A moment bootstrap for the Kondo–Hubbard model on the two-leg ladder at n = 1

Spin-½ electrons move on an infinite one-dimensional lattice with sites A and B in each cell. Each site i also has a localized spin ½, labelled i′. Each cell's bonds, with the far end's cell offset in brackets, are of two types:
  α (legs): A–A(1), B–B(1), with t = 1
  β (rungs): A–B, with t = 1.5
Each site has three bonds.

  H = −Σ_bonds t T_ij + Σ_sites [(U/2) q_i² + J_K S_i·S_i′],

with T_ij = Σ_σ (c†_iσ c_jσ + h.c.), q_i = n_i − 1 and S_i the spin at i. Here U = 4 and J_K = 2. There is n = 1 electron per site, and e is the ground-state energy per site. Which families of operators raise the lower bound on e most?

Bounds on e are rounded outwards (lower ones down, upper ones up). Gaps and percentages come from the rounded bounds.

For any operators O_a, the matrix ⟨O_a† O_b⟩ is positive semidefinite. The expectation values (moments) of a ground state averaged over the symmetries of H, particle–hole included, obey this. So the least energy of all symmetric moments that do, and that have the given density, is a lower bound, which a sum of squares certifies. Sites are named by position, so B1 is site B of cell 1. The equation of motion
  [c↑(A1), H] = −[c↑(A0) + c↑(A2)] + 4(n↓(A1) − ½) c↑(A1) − 1.5 c↑(B1) + (S(A1′)·σ c(A1))↑
suggests which O to try, with σ the Pauli matrices.

Positive density matrices on single bonds, kept throughout, give e ≥ −2.8970. At that optimum the amplitudes g = ⟨c†_i↑ c_j↑⟩ around the unprimed orbital of a site have Σg² = 3 × 0.4157² ≈ 0.518, above Pauli's limit ⟨n↑⟩(1 − ⟨n↑⟩) = 0.500 × 0.500 ≈ 0.250. Operators are taken from windows: those of radius 0 to 5, counted in bonds, around the site A0 hold 1, 4, 8, 12, 16 and 20 sites. Taking as O every c_i and c†_i in the largest window gives −2.5924. That optimum has Σg² = 3 × 0.237² ≈ 0.169. The orbital is empty, spin up, spin down or doubly occupied with probabilities 0.0619, 0.4381, 0.4381 and 0.0619, for which Cauchy–Schwarz allows 0.4381(√0.0619 + √0.0619)² ≈ 0.108, so no state has these moments. Adding b_iσ = (2n_i,−σ − 1)c_iσ and S_i′ c_i gives −1.9897. With windows of radius 0, 1, 2, 3 and 5 this bound is −2.8970, −2.0248, −1.9904, −1.9897 and −1.9897.

Upper bounds come from trial states. Uncorrelated sites, filled at random so as to minimize just the on-site terms, have energy −1.5. A Fermi sea among frozen local spins (hardly any net spin) gives e ≤ −1.2088. Matrix-product states of bond dimension 16, 40 and 100 give e ≤ −1.8280, −1.8398 and −1.8408. A gap is the distance from a lower bound to −1.8408, relative to the energy −1.5 + 1.8408 = 0.3408 gained over the uncorrelated sites.

Each round now tries every remaining family and keeps the best. One-site operators fill the window of radius 3, and the others that of radius 2, which has 9 bonds. Here a pair i, j is a bond; a triple i, j, k is any three connected sites; l is two bonds from i. Adjoints and all spin components are included, and an index may be primed. A ground state also has ⟨[H, O]⟩ = 0, which is tried for number-conserving O of low degree whose equation needs no new moments. Trials above a size limit were skipped. Each entry is the rise of the rounded lower bound, in percent of the distance 0.1489 from −1.9897 to the upper bound, and 0 stands for anything under 0.05.
family | new moments at first | round 1 | round 2 | round 3 | round 4 | round 5 | round 6
{n_i, n_i², S_i S_i′, S_i, c†_i c_j} | 166 | 6.0 | 5.6 | 0.8 | 0.8 | 0.8 | 0.7
{c_i c_i, c_i c_j} | 32 | 5.4 | 0 | 0 | 0 | 0 | 0
q_i c_j | 71 | 11.6 | 4.1 | 1.9 | kept | kept | kept
S_i c_j | 256 | 66.4 | kept | kept | kept | kept | kept
c†_i c_j c_j | 70 | 11.6 | 1.8 | 1.0 | 1.8 | kept | kept
S_i S_j | 290 | 0 | 0 | 0 | 0 | 0 | not tried
q_i b_j | 71 | 9.4 | 0.9 | 0.2 | 0.2 | 0.2 | 0.3
c†_i c_j c_k | 603 | 0 | 9.5 | not tried | not tried | not tried | not tried
q_i q_j c_k | 325 | 0 | 0 | 0 | 0.1 | not tried | not tried
q_i c_l | 96 | 0.1 | 0.1 | 0 | 1.7 | 1.1 | kept
S_i c_l | 356 | 7.3 | 11.9 | kept | kept | kept | kept
S_i S_l | 410 | 0 | 3.4 | 0.1 | 0 | 0 | not tried
⟨[H, O]⟩ = 0 | 0 | no equations | 0.1 | 0.1 | 0.1 | 0.9 | 0.6
Once S_i c_j is in, the gain from c†_i c_j c_k grows from 0% to 9.5%. Most of what c†_i c_j c_j offered in round 1 is also supplied by S_i c_j. Most of what q_i b_j offered in round 1 is also supplied by S_i c_j.

In the ladder each row adds to those above it. The last columns are some uncertified means at one optimum. Sums and limits use their unrounded values.
added | moments | largest matrix | seconds for this solve alone | lower bound | gap | S_i·S_i′ | q_i² | T_ij on α | T_ij on β | Σg² | its Cauchy–Schwarz limit
bonds only | 48 | 10 | <0.1 | −2.8970 | 310% | −0.291 | 0.297 | 1.663 | 1.663 | 0.518 | 0.209
c_i | 56 | 20 | <0.1 | −2.5924 | 221% | −0.590 | 0.124 | 0.948 | 0.948 | 0.169 | 0.108
{b_i, S_i′ c_i} | 108 | 60 | <0.1 | −1.9897 | 44% | −0.623 | 0.086 | 0.450 | 0.619 | 0.049 | 0.078
S_i c_j | 364 | 96 | 0.4 | −1.8908 | 15% | −0.614 | 0.109 | 0.411 | 0.627 | 0.046 | 0.097
S_i c_l | 828 | 136 | 1 | −1.8731 | 9.5% | −0.625 | 0.105 | 0.386 | 0.597 | 0.041 | 0.094
q_i c_j | 988 | 154 | 2 | −1.8702 | 8.6% | −0.625 | 0.105 | 0.384 | 0.594 | 0.041 | 0.094
c†_i c_j c_j | 1167 | 172 | 3 | −1.8675 | 7.8% | −0.627 | 0.105 | 0.383 | 0.588 | 0.040 | 0.094
q_i c_l | 1368 | 192 | 4 | −1.8658 | 7.3% | −0.628 | 0.105 | 0.379 | 0.585 | 0.039 | 0.094
{n_i, n_i², S_i S_i′, S_i, c†_i c_j} | 1495 | 192 | 5 | −1.8647 | 7.0% | −0.629 | 0.104 | 0.376 | 0.585 | 0.039 | 0.093
A spin with three neighbours has Σ_j S_i·S_j ≥ −1.25. In the row 'bonds only', the unprimed orbital of a site holds a spin with probability 0.702, which allows −0.878, yet the sum is −1.218. The later rows respect this to 0.01 on that orbital.

From the bound −1.8647 after round 6, leaving out {b_i, S_i′ c_i} costs 0.0997; S_i c_j costs 0.0711; c_i costs 0.0503; S_i c_l costs 0.0093; q_i c_j costs 0.0045; c†_i c_j c_j costs 0.0018; q_i c_l costs 0.0016; {n_i, n_i², S_i S_i′, S_i, c†_i c_j} costs 0.0011.

The gap 0.0239 of the best bound splits among the terms of H by the difference of their uncertified means:
term | coefficient per site | mean in the bound | in the best trial state | part of the gap
S_i·S_i′ | 2 | −0.6294 | −0.6499 | −0.041
q_i² | 2 | 0.1044 | 0.0966 | −0.016
T_ij on α bonds | −1 | 0.3758 | 0.3182 | 0.058
T_ij on β bonds | −0.75 | 0.5851 | 0.5545 | 0.023

Result: −1.8647 ≤ e ≤ −1.8408, a gap of 7.0%.